⁵³Fe in the f7/2–p3/2 shell model with a Gaussian force, spin 7/2

⁵³Fe is modelled as six protons and seven neutrons outside an inert ⁴⁰Ca core, in the finite basis of the orbits 0f7/2 and 1p3/2 at ε = 0 and 2.1 MeV. They interact only through the force v exp(−r₁₂²/(0.8 b)²), for oscillator orbitals of length b, with v = −40, −40, 0 and 0 MeV in triplet-even, singlet-even, triplet-odd and singlet-odd states. Bound E, the lowest of the 6,173 levels with spin I = 7/2.

Bounds are rounded outwards (lower ones down, upper ones up). Gaps come from the printed numbers, and each set of other percentages is rounded to sum to 100%, counting any unlisted rest.

Diagonal elements of the interaction V, in MeV:
f7/2–f7/2, J = 0…7: −1.91, −1.08, −0.66, −0.68, −0.33, −0.67, −0.22, −1.55
f7/2–p3/2, J = 2…5: −0.66, −0.76, −0.25, −1.48 (T = 0) and −0.97, −0.11, −0.35, 0 (T = 1)
p3/2–p3/2, J = 0…3: −1.57, −0.97, −0.46, −1.38
Between J = 0 pairs in f7/2, p3/2, V ≈ [−1.91, −0.68; −0.68, −1.57].

Average over all determinants of protons (f7/2)⁶, neutrons (f7/2)⁷. Pair counts times means of the unrounded V, isospin 0 then 1, are 23.625·(−1.073) + 54.375·(−0.395) for f7/2–f7/2. With Σε = 0, this centroid, taken without regard to spin, is −46.83.

H is the sum over 78 pairs of V + (ε₁ + ε₂)/12, whose lowest eigenvalues, with their (J, T), are at least −2.330 (0, 1), −1.611 (5, 0), −1.549 (7, 0) and −1.432 (3, 0). So E ≥ 78·(−2.330) ≥ −181.74. By Sasaki's bound one pair state holds at most (13 − 1)/2 = 6 pairs, so filling the multiplets gives E ≥ 18·(−2.330) + 60·(−1.611) ≥ −138.60.

Minimizing ⟨H⟩ over two-body density matrices that obey necessary conditions gives a lower bound. Coupled to good angular momentum, the matrix has 30 entries, with ⟨I²⟩ = 63/4 (which fixes the spin only on average) and ⟨T²⟩ ≥ 3/4. D, Q and G require ⟨O†O⟩ ≥ 0 for O = aa, a†a† and a†a, and T1 and T2 require ⟨O†O + OO†⟩ ≥ 0 for a†a†a† and a†a†a, in blocks labelled by the rank and isospin of O. Where a row's optimum clearly violates a block not yet imposed, one is named.
conditions | blocks, largest size | E ≥ | gap | violated eigenvalue | time
D | 12, 3 | −141.87 | 2956% | G(1, 0): −9.2 | 10 ms
DQ | 24, 3 | −111.74 | 1987% | G(1, 0): −4.5 | 20 ms
DG | 28, 4 | −54.54 | 148% | Q(3, 0): −0.068 | 30 ms
DQG | 40, 4 | −54.15 | 135% | T2(3/2, 1/2): −0.19 | 30 ms
+T1 | 58, 12 | −53.14 | 103% | T2(9/2, 1/2): −0.11 | 70 ms
+T2 | 79, 34 | −51.63 | 54% | – | 0.3 s
From above, diagonalization (45,416 states, 4 s) gives −49.94. So −51.63 ≤ E ≤ −49.94 MeV, with the lower bound from the +T2 row, whose own certificate isn't printed. Gaps to that upper bound are shares of 3.11 MeV, the trial state's gain below the centroid.

In the trial state, the DQG certificate's squares make up its gap of 4.21 MeV (G 82%, Q 15%, D 3%). Of its 16 G blocks, these matter most. Listed, from unrounded values, are the lowest eigenvalue at the DQ optimum, the MeV lost if the block is dropped, its squares' value in the trial state, and the main transitions in its leading square.
block | eigenvalue | loss | value | transitions
(3, 0) | −4.50 | 2.2 | 0.44 | 47% f7/2→f7/2, 34% p3/2→f7/2, 15% p3/2→p3/2
(1, 1) | −1.78 | 2.1 | 0.72 | 60% f7/2→f7/2, 40% p3/2→p3/2
(2, 0) | −2.45 | 1.0 | 0.38 | 76% p3/2→f7/2, 15% f7/2→p3/2, 9% f7/2→f7/2
(3, 1) | −1.17 | 0.98 | 0.85 | 46% f7/2→f7/2, 30% p3/2→p3/2, 21% p3/2→f7/2
(5, 0) | −2.45 | 0.64 | 0.33 | 71% f7/2→f7/2, 24% p3/2→f7/2, 5% f7/2→p3/2
(2, 1) | −0.50 | 0.43 | 0.35 | 50% p3/2→f7/2, 29% f7/2→f7/2, 20% p3/2→p3/2
(1, 0) | −4.50 | 0.15 | 0.05 | 98% p3/2→p3/2
(0, 1) | −1.02 | 0.046 | 0.06 | 96% f7/2→f7/2, 4% p3/2→p3/2

The orbits' occupations (uncertified), and the number of pairs in the fullest J = 0 isotriplet:
optimum | f7/2 | p3/2 | pairs
DQ | 9.00 | 4.00 | 33.77
DQG | 11.07 | 1.93 | 4.05
+T1 | 11.63 | 1.37 | 3.96
+T2 | 12.37 | 0.63 | 3.06
diagonalization | 12.68 | 0.32 | 2.74

With ⟨H⟩ ≤ −49.94 added, the last rung proves that the lowest state has, on average, 10.78 to 13.00 nucleons in f7/2 and 0.00 to 2.22 in p3/2.